Four-photon Rabi model with a Kerr term: can a converged truncation be trusted?

A doublet (σz = ±1, σ₊ = σ₋† = |↑⟩⟨↓|) couples to an untruncated oscillator a. In units of a's quantum,
H = a†a + 2.5σz + 0.006a†²a² + 0.004(a⁴ + a†⁴)(σ₊ + σ₋).
Among the states that H connects to |0,↓⟩ (no quanta), the lowest level seems to settle when a few are kept. Is that plateau the sector's ground energy?

Bounds are rounded outwards (lower ones down, upper ones up).

a⁴σ₊ annihilates |0,↓⟩, and a†⁴σ₊ and a†⁴σ₋ alternately generate |0,↓⟩, |4,↑⟩, |8,↓⟩, |12,↑⟩, |16,↓⟩, …. In this chain d(n) = ⟨n|H|n⟩ and β(n) = ⟨n−1|H|n⟩², counting sites from 0.
|8j,↓⟩: d(2j) = 8j − 2.5 + 0.006(8j)(8j−1) = 0.384j² + 7.952j − 2.5, β(2j) = 0.000016(8j)(8j−1)(8j−2)(8j−3).
|8j+4,↑⟩: d(2j+1) = (8j+4) + 2.5 + 0.006(8j+4)(8j+3) = 0.384j² + 8.336j + 6.572, β(2j+1) = 0.000016(8j+4)(8j+3)(8j+2)(8j+1).
Thus d = −2.5, 6.572, 5.836, 15.292, 14.94, 24.78, 24.812, 35.036, … and β = 0, 0.000384, 0.02688, 0.19008, 0.69888, 1.86048, 4.080384, 7.8624, ….

Cut after sites 1, 2, 3, 4, 6 and 8, the chain gives the upper bounds −2.50004232, −2.50004234, −2.50004234, −2.50004234, −2.50004234 and −2.50004234.

Further along, a flat wave of alternating sign has about this energy:
n | (d(n) + d(n+1))/2 | β(n+1) | β(n+2) | mean d minus both √β
2 | 10.564 | 0.19008 | 0.69888 | 9.29
4 | 19.86 | 1.86048 | 4.080384 | 16.5
10 | 52.356 | 52.128384 | 74.71872 | 36.5
20 | 121.876 | 740.928384 | 895.44576 | 64.7
40 | 318.516 | 11155.584384 | 12295.26144 | 102
100 | 1369.236 | 419929.920384 | 436873.40928 | 60.3
200 | 4656.436 | 6635879.040384 | 6769175.91168 | −521
400 | 16990.836 | 105514394.880384 | 106571844.27648 | −3605
1000 | 100074.036 | 4106248963.200384 | 4122688324.25088 | −28214

Far out, d grows as 0.384j² and √β as 0.256j². Put the amplitudes 1, −1, … on the 6 sites from n = 2j, which have five links between them. The energy is (Σd − 2Σ√β)/6:
j | Σd | Σ√β ≥ | energy ≤
20 | 2055.96 | 582.01 | 148.7
100 | 28452.12 | 13138.81 | 362.5
200 | 102919.32 | 51874.81 | −138.3
400 | 390093.72 | 206146.81 | −3699.9
2000 | 9323008.92 | 5126722.81 | −155072.7
Its leading term is (0.384 − 10·0.256/6)j² ≈ −0.0427j², which tends to −∞. So H has no lower bound in this sector, and −2.50004234 is not a ground-state energy.

Longer cuts give −2.50004234 after site 90, −55.31 after site 150 and −1461 after site 300.